Is there a gap in a qutrit chain with the moves 01 ↔ 20, 02 ↔ 10 and 11 ↔ 12?

Each site of an infinite chain has the states |0⟩, |1⟩, |2⟩, and H = Σhᵢ, where hᵢ acts on 2 consecutive sites as P₁ + P₂ + P₃ + P₄, with orthogonal projectors on
P₁: 2|01⟩ − |20⟩
P₂: |02⟩ − |10⟩
P₃: 3|11⟩ − 2|12⟩
P₄: |21⟩
Bound Δ, the infimum of the positive spectrum over all finite defects and domain walls between zero-energy states.

All bounds are rounded outwards (lower ones down, upper ones up). The percentage width comes from the printed bounds, as does the percentage after “at least”, which is rounded down.

The moves conserve the count N(1) + N(2). Up to period 3, the repeating patterns on which no term acts are 0 and 2.

Upper bounds. H maps a finite defect in such patterns only to other shapes and positions of it, and any positive level among these is at least Δ (z is the Bloch phase per step, tried at ±1). A search of hundreds of defects for low levels gave these examples:
- …000 1 000… and …000 2 000… form a closed class, which travels in steps of 2. On it 10H = [[13,−4−5z⁻¹], [−4−5z,7]]. At z = 1 the lowest level is (10 − 3√10)/10 ≤ 0.05132.
- …222 00011 000… reaches more than 1000 shapes. Keeping 3, 10, 40, 200, 1000 of them, always adding the narrowest neighbour (widths up to 5, 5, 5, 6, 7), and minimizing ⟨H²⟩/⟨H⟩, which ignores zero modes, gives Δ ≤ 1.34, 0.209, 0.0990, 0.0660, 0.0443.

On 3 sites, h₁+h₂ splits the strings on which it acts into connected classes:
001 020 100: [[8,−4,0], [−4,7,−5], [0,−5,5]]/10, characteristic polynomial x(10x² − 20x + 9), eigenvalues 0, (10 − √10)/10, (10 + √10)/10
002 010 200: [[5,−5,0], [−5,13,−4], [0,−4,2]]/10, characteristic polynomial x(5x² − 10x + 3), eigenvalues 0, (5 − √10)/5, (5 + √10)/5
011 012 201 202 210 220: [[194,−60,−52,0,0,0], [−60,144,0,−52,0,0], [−52,0,130,0,0,−52], [0,−52,0,91,−65,0], [0,0,0,−65,195,0], [0,0,−52,0,0,26]]/130, characteristic polynomial 1625x⁶ − 9750x⁵ + 21840x⁴ − 22360x³ + 10125x² − 1530x + 18, eigenvalues 0.0128, 0.259, 0.808, 1.19, …
021 022 101 102 110 120: [[195,0,−65,0,0,0], [0,65,0,−65,0,0], [−65,0,169,0,0,−52], [0,−65,0,130,−65,0], [0,0,0,−65,155,−60], [0,0,−52,0,−60,66]]/130, characteristic polynomial 520x⁶ − 3120x⁵ + 6990x⁴ − 7160x³ + 3243x² − 486x + 9, eigenvalues 0.0214, 0.234, 0.883, 1.12, …
111 112 121 122: [[18,−6,−6,0], [−6,13,0,−6], [−6,0,17,0], [0,−6,0,4]]/13, characteristic polynomial 2197x⁴ − 8788x³ + 10985x² − 4394x + 144, eigenvalues 0.0359, 0.734, 1.27, 1.96
211 212: [[22,−6], [−6,17]]/13, eigenvalues 1, 2
221: 1

Lower bounds. Let εₘ be the least nonzero level of m consecutive terms with open ends. Terms more than 1 apart commute, so their products are ≥ 0, and ‖h‖ ≤ 1. Squaring the block and adding its translates, as Knabe did, then gives Δ ≥ (mεₘ − 1)/(m − 1), which no length below makes positive. More flexibly, a semidefinite program makes Σᵢⱼhᵢhⱼ/(m − |i − j|) − γΣhᵢ/m + Y⊗1 − 1⊗Y ≥ 0 on the block, where Y acts on the excited states of m − 1 terms, within each class of strings that they connect. Over all translates Y cancels and only distant products are missing, so H² ≥ γH and Δ ≥ γ.
m | largest matrix | εₘ ≥ | in the class of | unknowns in Y | γ | seconds
2 | 6 | 0.0128 | 011 | 4 | fails (≈ −0.91) | 0.02
3 | 16 | 0.0116 | 0021 | 62 | fails (≈ −0.047) | 0.03
4 | 40 | 0.0115 | 00011 | 490 | 0.0107 | 0.2
5 | 120 | 0.0110 | 000021 | 3906 | 0.0157 | 9

What mattered at m = 4. Each version of that inequality is limited by a worst block state (uncertified), whose products at distance 0, 1, … add up to about the best γ, in units of its energy. With Y = 0 it has 1, 7, 53, 39% of its energy on successive terms, whereas Y forces equal shares.
version | % of its energy in the leading parts of h | products by distance | γ
Y = 0 | P₁: 60, P₃: 32, P₂: 5, P₄: 3 | 1.000, −1.378, 0.104, 0.004 | none
no products beyond distance 1 | P₁: 37, P₃: 35, P₂: 27, P₄: 1 | 1.000, −1.262 | none
full | P₁: 52, P₃: 36, P₂: 9, P₄: 3 | 1.0000, −1.1485, 0.1533, 0.0060 | 0.0107

So 0.0157 ≤ Δ ≤ 0.0443, a width of 65% of the upper bound. The level ε₅ ≤ 0.0111, with 35, 53, 9, 3, <1% of its energy on successive terms, lies at least 29% below Δ: the ends put it inside the bulk gap.